Quantum bond vibrations in a C₁₄H₁₂ skeleton with two six-membered rings

In a Su–Schrieffer–Heeger model without Coulomb terms, 14 π electrons in all, each of spin ½, move on 14 carbon atoms, bonded along 1–2–3–4–5–6–7–8–9–10–11–12–13–8, 3–14–7. The one-electron matrix h has −t on each of the 15 bonds, and each t is the coordinate of its own untruncated oscillator, with the potential (t − 1)²/κ and the quantum ω. In units of an unstrained bond's hopping, κ = 0.6 and ω = 0.1. Enclose the ground energy E, counted from the free oscillators' zero-point energy.

Bounds are rounded outwards (lower ones down, upper ones up), and both terms of a bond's energy are rounded so as to lower it. The tables' gaps come from the printed numbers.

At t = 1, det(x + h) = (x − 1)(x + 1)(x¹² − 14x¹⁰ + 72x⁸ − 170x⁶ + 190x⁴ − 93x² + 16). The occupied Hückel levels are −2.314, −1.986, −1.502, −1.215, −1.000, −0.750, −0.636, which before rounding give −18.807. A Lewis structure that doubles 1–2, 3–14, 4–5, 6–7, 8–13, 9–10, 11–12, at t = 1.6, gives E ≤ −7·2.6 = −18.2.

At any geometry the electrons' energy is at least −tr|X|, with X = h − μ, and tr|X| ≤ tr(A + XA⁻¹X)/2 for every matrix A > 0. That is quadratic in the t's, so H lies above a set of softened harmonic oscillators. For μ = 0 and a diagonal A, each atom adds −A/2. A bond gains −ct², with c the mean of 1/A on its two atoms, and its ground energy is −c/(1 − κc) + (ω/2)(√(1 − κc) − 1).
A = 2.1, as in McClelland's bound, gives E ≥ −14·1.05 − 15(0.6667 + 0.0078) = −24.8175. Better, take A = 1.5 on the one atom with one bond, 2 on the ten atoms with two bonds and 2.4 on the three atoms with three bonds:
one bond of type 1–2: c = 7/12, 1 − κc = 13/20, energy −0.8975 − 0.0097
six bonds of type 2–2: c = 1/2, 1 − κc = 7/10, energy −0.7143 − 0.0082
seven bonds of type 2–3: c = 11/24, 1 − κc = 29/40, energy −0.6322 − 0.0075
one bond of type 3–3: c = 5/12, 1 − κc = 3/4, energy −0.5556 − 0.0067
So E ≥ −(1·1.5 + 10·2 + 3·2.4)/2 − 1·0.9072 − 6·0.7225 − 7·0.6397 − 1·0.5623 = −24.6324.

From above, relaxing the bonds to t = 1 + κp, with p the bond order, moves the levels to −3.13, −2.74, −2.05, −1.68, −1.41, −1.12, −0.97, at an elastic cost of 3.697. From the unrounded levels, that determinant gives E ≤ −22.487, and mixing in states with one phonon and one electron–hole pair gives E ≤ −22.526 (30 ms). The unrounded levels' HOMO–LUMO gap goes from 1.272 to 1.933. The tables give upper minus lower bound relative to the upper bound's gain over Hückel, here 3.719. The choice A = |X|, with μ at the Fermi level, makes the inequality exact at one geometry. At the relaxed one its diagonal is 1.46, 1.88, 2.14, 1.79, 1.88, 1.79, 2.13, 2.12, 1.82, 1.87, 1.84, 1.87, 1.82, 1.76. The first two rows are worked above, and each later bound is a separate certificate with a full matrix A.
A | E ≥ | gap
a number | −24.8175 | 62%
by number of bonds | −24.6324 | 57%
|X| with every t ≈ 1.38 | −22.736 | 5.6%
|X| at the relaxed geometry | −22.644 | 3.2%
optimized (8 ms) | −22.643 | 3.1%

At the relaxed geometry the comparison potential touches the true one and is convex, so for classical nuclei that geometry is the global minimum (to 10⁻⁶ in energy). The optimized A leaves frequencies of 0.73, 0.74, 0.75, 0.76, 0.77, 0.77, 0.78, 0.78, 0.80, 0.82, 0.82, 0.83, 0.84, 0.86, 0.86 times ω. Against the determinant it loses 0.156, 0.54% of that in the potential's minimum and 99.46% in zero-point energy, while the phonon admixture gains 0.039. Uncertified:
bonds | Hückel p | relaxed t | mean t in the lower bound
1–2 | 0.91 | 1.56 | 1.56
2–3 | 0.40 | 1.21 | 1.21
3–4 | 0.60 | 1.37 | 1.37
3–14 | 0.62 | 1.38 | 1.38
4–5, 5–6 | 0.67 | 1.40 | 1.40
6–7 | 0.61 | 1.37 | 1.37
7–8 | 0.37 | 1.20 | 1.20
7–14 | 0.63 | 1.38 | 1.38
8–9, 8–13 | 0.62 | 1.38 | 1.37
9–10, 12–13 | 0.68 | 1.41 | 1.40
10–11, 11–12 | 0.66 | 1.40 | 1.39

one change | range of relaxed t | E ≥, relaxed A | E ≥, optimized A | E ≤ | gap
ω = 0.03 | as above | −22.535 | −22.535 | −22.499 | 0.98%
ω = 0.3 | as above | −22.957 | −22.949 | −22.594 | 9.4%
ω = 0.5 | as above | −23.269 | −23.249 | −22.653 | 15%
ω = 1 | as above | −24.050 | −23.974 | −22.772 | 30%
κ = 0.1 | 1.04 to 1.09 | −19.450 | −19.449 | −19.425 | 3.9%
κ = 0.2 | 1.07 to 1.18 | −20.090 | −20.090 | −20.045 | 3.6%
κ = 0.3 | 1.10 to 1.28 | −20.730 | −20.730 | −20.665 | 3.5%
κ = 1.2 | 1.35 to 2.14 | −26.460 | −26.458 | −26.257 | 2.7%
κ = 1.5 | 1.41 to 2.44 | −28.366 | −28.364 | −28.128 | 2.5%